A parabolic quantum dot with Dresselhaus coupling in a magnetic field

An electron in the continuum plane has H = ½π² + 1.125r² + 0.75(σ_xπ_x − σ_yπ_y) − 0.1σ_z, with π = p + 2(−y, x) for a field B = 4, Pauli matrices σ and ħ = m = e = 1. Enclose E, the lowest level with J = L_z − σ_z/2 = −1/2.

Bounds, including intermediate ones, are rounded outwards (lower ones down, upper ones up). Relative gaps and percentages come from the printed numbers.

The Fock–Darwin frequencies are Ω = √(2.25 + 4) = 2.5 and Ω ± B/2 = 4.5 and 0.5. With n₊ and n₋ circular quanta, L_z = n₊ − n₋ and the energy is 2.5 + 4.5n₊ + ½n₋ − 0.1σ_z. The coupling raises n₊ while turning ↓ to ↑, with the squared element (0.75·4.5)²(n₊ + 1)/2.5 = 4.55625(n₊ + 1), and raises n₋ while turning ↑ to ↓, with 0.05625(n₋ + 1). The sector is a chain with energies aᵢ and bonds bᵢ from i to i + 1:
i | n₊, n₋, spin | aᵢ | bᵢ²
0 | 0, 0, ↑ | 2.4 | 0.05625
1 | 0, 1, ↓ | 3.1 | 4.55625
2 | 1, 1, ↑ | 7.4 | 0.1125
3 | 1, 2, ↓ | 8.1 | 9.1125
4 | 2, 2, ↑ | 12.4 | 0.16875
5 | 2, 3, ↓ | 13.1 | 13.66875
6 | 3, 3, ↑ | 17.4 | 0.225
7 | 3, 4, ↓ | 18.1 | 18.225

Read as a gauge field, the coupling costs 0.5625, and the diamagnetic inequality gives H ≥ 1.5 − 0.5625 − 0.1 = 0.8375. Completing a square on each mode instead leaves 2.5 + 0.1 − 1.0125 for ↓ and 2.5 − 0.1 − 0.1125 for ↑, so H ≥ 1.5875.

Cutting the chain gives upper bounds. For lower bounds, Cauchy–Schwarz trades each bond b of the tail for shifts −w and −b²/w of its two sites. If the tail then stays above ε, there are at most as many levels below ε as negative pivots dᵢ = aᵢ − ε − bᵢ²/dᵢ₊₁.

Keep 3 sites, with w alternating between 0.023 and 0.92 from b₂ on. Site 3 becomes 8.1 − 0.92 − 0.1125/0.023 ≥ 2.2886, and site 4 becomes 12.4 − 0.023 − 9.1125/0.92 ≥ 2.4721. Every two sites these rise by 2.6 and 0.048. At ε = 2.0706:
  d₂ = 5.3294 − 0.023 ≈ 5.3064
  d₁ = 1.0294 − 4.55625/5.3064 ≈ 0.17076703
  d₀ = 0.3294 − 0.05625/0.17076703 ≈ 0.0000039
With no negative pivots, E ≥ 2.0706. The plain cut at ε = 2.0729 has
  d₂ = 5.3271
  d₁ = 1.0271 − 4.55625/5.3271 ≈ 0.171803
  d₀ = 0.3271 − 0.05625/0.171803 ≈ −0.00031
With one negative pivot, E ≤ 2.0729.

Keep 6 sites, with w alternating between 0.92 and 0.015 from b₅ on. Site 6 becomes 17.4 − 0.015 − 13.66875/0.92 ≥ 2.527663043, and site 7 becomes 18.1 − 0.92 − 0.225/0.015 ≥ 2.180000000. Every two sites these rise by 0.048 and 1.3. At ε = 2.070710649:
  d₅ = 11.029289351 − 0.92 ≈ 10.1093
  d₄ = 10.329289351 − 0.16875/10.1093 ≈ 10.3125968
  d₃ = 6.029289351 − 9.1125/10.3125968 ≈ 5.14566128
  d₂ = 5.329289351 − 0.1125/5.14566128 ≈ 5.30742627182
  d₁ = 1.029289351 − 4.55625/5.30742627182 ≈ 0.17082240928
  d₀ = 0.329289351 − 0.05625/0.17082240928 ≈ 0.0000000017
With no negative pivots, E ≥ 2.070710649. The plain cut at ε = 2.070710699 has
  d₅ = 11.029289301
  d₄ = 10.329289301 − 0.16875/11.0292893 ≈ 10.3139891311
  d₃ = 6.029289301 − 9.1125/10.3139891311 ≈ 5.1457805166
  d₂ = 5.329289301 − 0.1125/5.1457805166 ≈ 5.30742672842
  d₁ = 1.029289301 − 4.55625/5.30742672842 ≈ 0.17082243313
  d₀ = 0.329289301 − 0.05625/0.17082243313 ≈ −0.0000000023
With one negative pivot, E ≤ 2.070710699.

In exact arithmetic, with gaps relative to the oscillator energy 2.5:
sites | first w | lower | upper | relative gap | seconds
1 | 0.37 | 2.02 | 2.41 | 0.16 | 0.04
2 | 0.92 | 2.02 | 2.33 | 0.12 | 0.04
3 | 0.023 | 2.0706 | 2.0729 | 9.2e-4 | 0.04
4 | 0.92 | 2.07069 | 2.07102 | 1.3e-4 | 0.04
5 | 0.017 | 2.07071063 | 2.07071124 | 2.4e-7 | 0.05
6 | 0.92 | 2.070710649 | 2.070710699 | 2.0e-8 | 0.04

The eigenstate's weights on sites 0 to 5 are about 0.3085, 0.5948, 0.0962, 4.1e-4, 3.5e-5 and 5.8e-8 (uncertified). They give ⟨σ_z⟩ ≈ −0.190. Second-order perturbation theory from site 0 gives 2.4 − 0.05625/0.7 ≈ 2.320, which is above the best upper bound by 10% of 2.5.

The lowest level at six values of J:
J | without the coupling | lower | upper
3/2 | 7.1 | 5.54169 | 5.54170
1/2 | 2.6 | 1.71871 | 1.71872
−1/2 | 2.4 | 2.07071 | 2.07072
−3/2 | 2.9 | 2.48360 | 2.48361
−5/2 | 3.4 | 2.91495 | 2.91496
−7/2 | 3.9 | 3.35638 | 3.35639
Of these, J = 1/2 is the lowest. Any other J has n₊ ≥ 2 or n₋ ≥ 4, so its quanta carry at least 2. Completing squares with a share 0.7 of that energy absorbs the coupling, and leaves at least 2.5 + 0.3·2 + min(0.1 − 1.0125/0.7, −0.1 − 0.1125/0.7) ≥ 1.753, so J = 1/2 is the ground state.